Casimir bounds for spins 3/2 on a polyhedron of 14 triangles and 2 pentagons

All 12 sites have spin s = 3/2. H = Σ J Sᵢ·Sⱼ over 26 bonds:
J = 1 on the path 1–2–…–12, 1–7, 1–9, 1–10, 2–4, 2–7, 3–5, 3–12, 4–6, 4–7, 5–12, 6–8, 7–9, 8–11, 9–11, 10–12
Bound E₀, the lowest of its 1.7×10⁷ energies, by splitting H into solvable pieces.

Bounds are rounded outwards (lower ones down, upper ones up). Gaps, the slack and its shares come from the printed numbers.

If H is a sum of pieces, E₀ is at least the sum of their lowest eigenvalues. S(A) sums the spins on the sites A, so S(A)² = Σ s(s+1) + 2Σ Sᵢ·Sⱼ. Two such spins of sizes a and b, coupled to c (written a ⊗ b → c), have S(A)·S(B) = [c(c+1) − a(a+1) − b(b+1)]/2. Images are under the 4 symmetries generated by (1 8)(2 6)(3 5)(10 11) and (1 2)(3 10)(4 9)(5 11)(6 8).

Minimizing each bond, E₀ ≥ −26×(3/2)×(3/2 + 1) = −97.5. That would need S₇·S(1,2,4,6,8,9) = −6×3.75 = −22.5, below its minimum −15.

A star is a site with some of its neighbours. A linear program shares the couplings among stars:
  0.5 S₇·S(1,2,4,6,8,9) ≥ −0.5×(3/2)×(9 + 1) = −7.5
  0.5 S₄·S(2,3,5,6,7) ≥ −0.5×(3/2)×(15/2 + 1) = −6.375; likewise S₉·S(1,7,8,10,11)
  0.5 S₁·S(2,7,9,10) ≥ −0.5×(3/2)×(6 + 1) = −5.25; likewise S₂·S(1,3,4,7), S₆·S(4,5,7,8) and S₈·S(6,7,9,11)
  0.5 S₃·S(2,4,5,12) ≥ −0.5×(3/2)×(6 + 1) = −5.25; likewise S₅·S(3,4,6,12), S₁₀·S(1,9,11,12) and S₁₁·S(8,9,10,12)
  0.5 S₁₂·S(3,5,10,11) ≥ −0.5×(3/2)×(6 + 1) = −5.25
Pairs in several pieces get their full J: 2×0.5 = 1 on 1–2, 1–7, 1–9, 1–10, 3–4, 3–5, 3–12, 4–7 (and pairs equivalent by symmetry). So E₀ ≥ −7.5 − 2×6.375 − 4×5.25 − 4×5.25 − 5.25 = −67.5. No weights do better: ⟨Sᵢ·Sⱼ⟩ = −3 on 1–2, 1–10, 4–7; −2.25 on 1–7, 1–9, 3–5; −2.625 on 3–4, 3–12 (and images) obeys all such inequalities at this energy. But it makes S(1,9,10)² = 11.25 + 2×(−2.25 − 3 − 2.625) = −4.5, below its minimum 0.75.

Adding triangles:
  0.5 S(1,2,7)² ≥ 0.5×(1/2)×(3/2) = 0.375; likewise S(6,7,8)²
  0.5 S(1,9,10)² ≥ 0.5×(1/2)×(3/2) = 0.375; likewise S(2,3,4)², S(4,5,6)² and S(8,9,11)²
  0.5 S(3,5,12)² ≥ 0.5×(1/2)×(3/2) = 0.375; likewise S(10,11,12)²
  S₇·S(4,9) ≥ −(3/2)×(3 + 1) = −6
Subtract the squares' s(s+1) terms, 12×3.75 = 45. So E₀ ≥ 2×0.375 + 4×0.375 + 2×0.375 − 6 − 45 = −48. Bicliques such as S(1,4)·S(2,7) gain nothing.

Any state's mean energy bounds E₀ from above. A collinear state with 2, 5, 7, 8, 10 down frustrates 1–9, 2–7, 3–4, 3–12, 4–6, 7–8, 9–11, 11–12 and gives −18×2.25 + 8×2.25 = −22.5. In a coupled state Sᵢ acts as gᵢS(A) (projection theorem), with g = 1 at first. Joining A to B adds the energy K times the product S(A)·S(B), where K = Σ J gᵢgⱼ over the bonds between them:
  Align S(1,3) to 3: g = 1/2.
  Align S(5,7) to 3: g = 1/2.
  Align S(9,12) to 3: g = 1/2.
  S₄ with S(5,7), 3/2 ⊗ 3 → 3/2: product (3.75 − 3.75 − 12)/2 = −6, K = 2×1×(1/2) = 1, energy −6; g scales by (3.75 − 6)/3.75 = −3/5 and 8/5.
  S(4,5,7) with S₈, 3/2 ⊗ 3/2 → 3: product (12 − 3.75 − 3.75)/2 = 2.25, K = 1×(4/5) = 0.8, energy 1.8; g scales by 1/2 and 1/2.
  S(4,5,7,8) with S₆, 3 ⊗ 3/2 → 3/2: product (3.75 − 12 − 3.75)/2 = −6, K = 1×(−3/10) + 2×1×(2/5) + 1×(1/2) = 1, energy −6; g scales by (12 − 6)/3.75 = 8/5 and −3/5.
  S(4…8) with S₁₀, 3/2 ⊗ 3/2 → 3: product (12 − 3.75 − 3.75)/2 = 2.25, K = 0, energy 0; g scales by 1/2 and 1/2.
  S(1,3) with S₂, 3 ⊗ 3/2 → 3/2: product (3.75 − 12 − 3.75)/2 = −6, K = 2×1×(1/2) = 1, energy −6; g scales by (12 − 6)/3.75 = 8/5 and −3/5.
  S(1,2,3) with S₁₁, 3/2 ⊗ 3/2 → 3: product (12 − 3.75 − 3.75)/2 = 2.25, K = 0, energy 0; g scales by 1/2 and 1/2.
  S(1,2,3,11) with S(9,12), 3 ⊗ 3 → 3: product (12 − 12 − 12)/2 = −6, K = 2×1×(2/5)×(1/2) + 2×1×(1/2)×(1/2) = 0.9, energy −5.4; g scales by 1/2 and 1/2.
  S(1,2,3,9,11,12) with S(4…8,10), 3 ⊗ 3 → 0: product (0 − 12 − 12)/2 = −12, K = 0.903, energy −10.836.
So E₀ ≤ −3×6 + 1.8 − 5.4 − 10.836 = −32.436, with S = 0.

method | certified E₀ | relative gap to −37.022
26 bonds | ≥ −97.500 | 163%
+ 208 stars | ≥ −67.500 | 82%
+ 14 triangles | ≥ −48.000 | 30%
+ 16 bicliques | ≥ −48.000 | 30%
+ mixtures of S(A)², S(B)², S(A)·S(B) on pairs, ≤ 6 connected sites, stars or bicliques (0.2 s) | ≥ −41.502 | 12%
SDP, ⟨O†O⟩ ≥ 0 for O linear in the spins (22 moments, <0.1 s) | ≥ −48.631 | 31%
SDP, O quadratic (621 moments, 0.6 s) | ≥ −38.401 | 3.7%
collinear | ≤ −22.500 | 39%
coupled | ≤ −32.436 | 12%
matrix-product state (80 multiplets kept, S = 0, 3 s) | ≤ −37.022 | 0

Uncertified ⟨Sᵢ·Sⱼ⟩, averaged over images, in the matrix-product state (coupled state in brackets): −2.64 (−3.00) on 1–2, −0.65 (−0.20) on 1–7, −0.01 (−0.26) on 1–9, −2.26 (−1.95) on 1–10, −1.81 (−1.36) on 3–4, −0.15 (−1.13) on 3–5, −1.89 (−1.29) on 3–12, −2.51 (−1.98) on 4–7. The last split's slack, −37.022 + 48 = 10.978, divides among its pieces by how far their means in that state (from unrounded correlations) exceed their minima:
piece | mean | minimum | share with images
0.5 S(1,9,10)² | 1.55 | 0.375 | 43%
0.5 S(3,5,12)² | 1.7 | 0.375 | 24%
0.5 S(1,2,7)² | 1.68 | 0.375 | 24%
S₇·S(4,9) | −5.01 | −6 | 9%